Lower bounds from smaller clusters, for an exciton on a neutral donor with hole mass 1 and electron mass 1 in a plane

Four point charges move in a continuous plane, with H = Σ pᵢ²/2mᵢ + Σᵢ<ⱼ qᵢqⱼ/rᵢⱼ and ħ = 1. Particles 1 to 4 have charges +1, +1, −1, −1 and masses ∞, 1, 1, 1. E is the bottom of the spectrum, with identical particles symmetric in space. Labels such as 13 name groups of particles. Bound E by splitting H.

Bounds are rounded outwards (lower ones down, upper ones up). Gaps, and percentages of them, come from the printed numbers.

If H is split into pieces, E is at least the sum of their ground energies. An attraction −g/r with kinetic energy νk²/2, where the momentum k is conjugate to the separation, has the ground energy −2g²/ν. An isolated pair has ν = 1/mᵢ + 1/mⱼ:
attracting pairs | g | ν | energy alone
13, 14 | 1 | 1 | −2
23, 24 | 1 | 2 | −1

Drop the repulsions (12, 34) and divide each particle's kinetic energy equally among its attractions. Rounded down, the pairs get ν₁₃ = ν₁₄ = 0.5; ν₂₃ = ν₂₄ = 1, so E ≥ −2[2 × 1/0.5 + 2 × 1/1] = −12.000. Better, particle 2 gives 0.5 to 23 and 0.5 to 24; 3 gives 0.75 to 13 and 0.25 to 23; 4 gives 0.75 to 14 and 0.25 to 24. Then ν₁₃ = ν₁₄ = ν₂₃ = ν₂₄ = 0.75, and E ≥ −2[4 × 1/0.75] ≥ −10.667.

Any combination Σcₙpₙ with cⱼ − cᵢ = 1 (and c₁ = 0) is conjugate to the separation of i and j. A semidefinite program picks
k₁₃ = 0.24p₂ + p₃ + 0.05p₄, ν₁₃ = 0.817
k₁₄ = 0.24p₂ + 0.05p₃ + p₄, ν₁₄ = 0.817
k₂₃ = −0.62p₂ + 0.38p₃ − 0.09p₄, ν₂₃ = 1.161
k₂₄ = −0.62p₂ − 0.09p₃ + 0.38p₄, ν₂₄ = 1.161
To three decimals, Σνk² is 0.987p₂² + 0.996p₃² + 0.996p₄² − 0.006p₂·p₃ − 0.006p₂·p₄ + 0.005p₃·p₄, and twice the kinetic energy is p₂² + p₃² + p₄². Unrounded, the latter minus the former is positive semidefinite. So E ≥ −2[2 × 1/0.817 + 2 × 1/1.161] ≥ −8.342.

A triple can also keep part of a repulsion. Each takes a positive part of the kinetic form, which fixes its three ν (rounded here, with their shares of the isolated values; the rest of each is spent in triples that lack that pair). Its energy is at least inf (hφ)/φ for its Hamiltonian h and any φ > 0 (Barta). Here log φ is a polynomial of 255 terms in compactified distances, and Bernstein expansions verify the infimum. With optimized shares:
134: potential −0.64/r₁₃ − 0.64/r₁₄ + 0.78/r₃₄, with ν₁₃ = 0.5408 (54%), ν₁₄ = 0.5408 (54%), ν₃₄ = 0.7840 (39%). Its pair 13 alone would have −1.515, and the triple is above −1.5426.
234: potential −0.24/r₂₃ − 0.24/r₂₄ + 0.22/r₃₄, with ν₂₃ = 0.4145 (21%), ν₂₄ = 0.4145 (21%), ν₃₄ = 0.0337 (1.7%). Its pair 23 alone would have −0.2779, and the triple is above −0.3715.
123 (and likewise 124): potential −0.36/r₁₃ − 0.76/r₂₃ + 0.5/r₁₂, with ν₁₃ = 0.4297 (43%), ν₂₃ = 1.1976 (60%), ν₁₂ = 0.2637 (26%). Its pair 23 alone would have −0.9646, and the triple is above −1.0155.
So E ≥ −1.5426 − 0.3715 − 2 × 1.0155 ≥ −3.946.

From above, 200 correlated Gaussians give E ≤ −3.347, in ball arithmetic. Relative to that energy:
pieces | E ≥ | gap | seconds
pairs, equal shares | −12.000 | 259% | –
pairs, tuned shares | −10.667 | 219% | –
pairs, mixed momenta | −8.342 | 149% | 0.02
triples | −3.946 | 18% | 140
Thus −3.946 ≤ E ≤ −3.347, from the row for triples. Triples close 88% of the gap that pairs leave.

The rest is uncertified. The triples' own trial energies add up to −3.885, so up to about 10% of their gap comes from bounding them, and the rest from the splitting. With the repulsions dropped, the best triples would give about −7.89. In the Gaussian state the repulsion is 1.29 (12) and 1.40 (34), or 54% of the pairs' gap of 4.995. Each triple's mean in that state exceeds its bound. The last column is the loss, relative to |E|, of the best splitting without that triple and its copies.
triple | mean | excess, over all copies | loss without it
134 | −1.3634 | 0.1792 | 21%
234 | −0.2394 | 0.1321 | 6.5%
123 (×2) | −0.8724 | 0.2862 | 54%

The relaxations' optimal ⟨1/r⟩, beside the Gaussian state's:
pairs | coupling | pairs' optimum | triples' optimum | Gaussians
12 | +1 | dropped | 1.2 | 1.29
13, 14 | −1 | 4.90 | 3.0 | 2.99
23, 24 | −1 | 3.45 | 2.0 | 1.70
34 | +1 | dropped | 0.97 | 1.40